Building the Kantorovich potential of three electrons on 6 sites of a honeycomb lattice

A finite lattice model has three electrons, at most one per site. Along two unit vectors at 60°, the sites are A (1,0), B (2,0), C (2,1), D (3,1), E (0,2), F (1,2):

  A B
     C D
  E F

The Coulomb pair energy 100/r is rounded to w = 100, 58, 50, 38 at squared distances r² = 1, 3, 4, 7. The mean occupations are ρ = A 0.6, B 0.9, C 0.6, D 0.3, E 0.3, F 0.3. A plan is a mixture of configurations (lists of occupied sites) with these means, and V is the least mean repulsion of any plan. No quantum state with these occupations has less.

The pair energies are
    B   C   D  E   F
A 100  58  38 58  50
B     100  58 50  58
C         100 58 100
D             38  58
E                100

Given any potential u on the sites, call a configuration's repulsion minus its sum of u its net energy. If c is the lowest of the 20 net energies, averaging gives V ≥ c + Σ u_i ρ_i. Start from u = 0. The lowest configuration is ADE, so V ≥ c = 38 + 58 + 38 = 134.

If every lowest configuration has at most k electrons in a set S, but ρ(S) > k, raising u on S by δ gains δ(ρ(S) − k), until a fuller configuration ties. Each step scans many sets for an S with a large gain. It lists the configurations that are lowest, then one that ties with them soonest and its present net energy.
1. S = ABC has ρ = 2.1 but gets 1 from ADE. ACE has 2 there, at 174, so δ = 40. Now u = (40, 40, 40, 0, 0, 0), c = 94, V ≥ 178.
2. S = BCF has ρ = 1.8 but gets at most 1 from ACE, ADE. ABF has 2 there, at 208 − 40 − 40 = 128, so δ = 34. Now u = (40, 74, 74, 0, 0, 34), c = 60, V ≥ 205.2.
3. S = ABCD has ρ = 2.4 but gets 2 from ABF, ACE, ACF, BCE. ABC has 3 there, at 258 − 40 − 74 − 74 = 70, so δ = 10. Now u = (50, 84, 84, 10, 0, 34), c = 40, V ≥ 209.2.
4. S = D has ρ = 0.3 but gets none from ABC, ABF, ACE, ACF, BCE. BDF has 1 there, at 174 − 84 − 10 − 34 = 46, so δ = 6. Now u = (50, 84, 84, 16, 0, 34), c = 40, V ≥ 211.
5. S = ABDE has ρ = 2.1 but gets at most 2 from ABC, ABF, ACE, ACF, BCE, BDF. ABD has 3 there, at 196 − 50 − 84 − 16 = 46, so δ = 6. Now u = (56, 90, 84, 22, 6, 34), c = 28, V ≥ 211.6.

The lowest configurations can now be mixed into ρ, and such a plan attains the bound:
probability | configuration | repulsion | sum of u
0.4 | ABC | 100 + 58 + 100 = 258 | 230
0.2 | BDF | 58 + 58 + 58 = 174 | 146
0.1 | ABF | 100 + 50 + 58 = 208 | 180
0.1 | ACE | 58 + 58 + 58 = 174 | 146
0.1 | BCE | 100 + 50 + 58 = 208 | 180
0.1 | BDE | 58 + 50 + 38 = 146 | 118
Hence V = 0.4·258 + 0.2·174 + 0.1·208 + 0.1·174 + 0.1·208 + 0.1·146 = 211.6, which is 52.46 below the mean field, Σ_{i<j} w_ij ρ_i ρ_j = 264.06. Relative to that 52.46, the gap was 148% initially, 64% after step 1, 4.6% after step 3 and 1.1% after step 4.

Since c doesn't depend on ρ, the same u is a tangent bound for every other density:
charge moved | tangent bound | exact | an optimal plan
0.1 from F to A | 211.6 + 0.1·22 = 213.8 | 213.8 | 0.5 ABC + 0.2 BDE + 0.1 ABF + 0.1 ACE + 0.1 BDF
0.2 from E to C | 211.6 + 0.2·78 = 227.2 | 230 | 0.5 ABC + 0.2 BDF + 0.1 ACD + 0.1 BCE + 0.1 BCF
0.3 from E to F | 211.6 + 0.3·28 = 220 | 222.8 | 0.4 ABC + 0.3 BDF + 0.1 ABF + 0.1 ACF + 0.1 BCF
0.4 from C to F | 211.6 − 0.4·50 = 191.6 | 191.6 | 0.5 ABF + 0.2 BDF + 0.1 ACE + 0.1 BCE + 0.1 BDE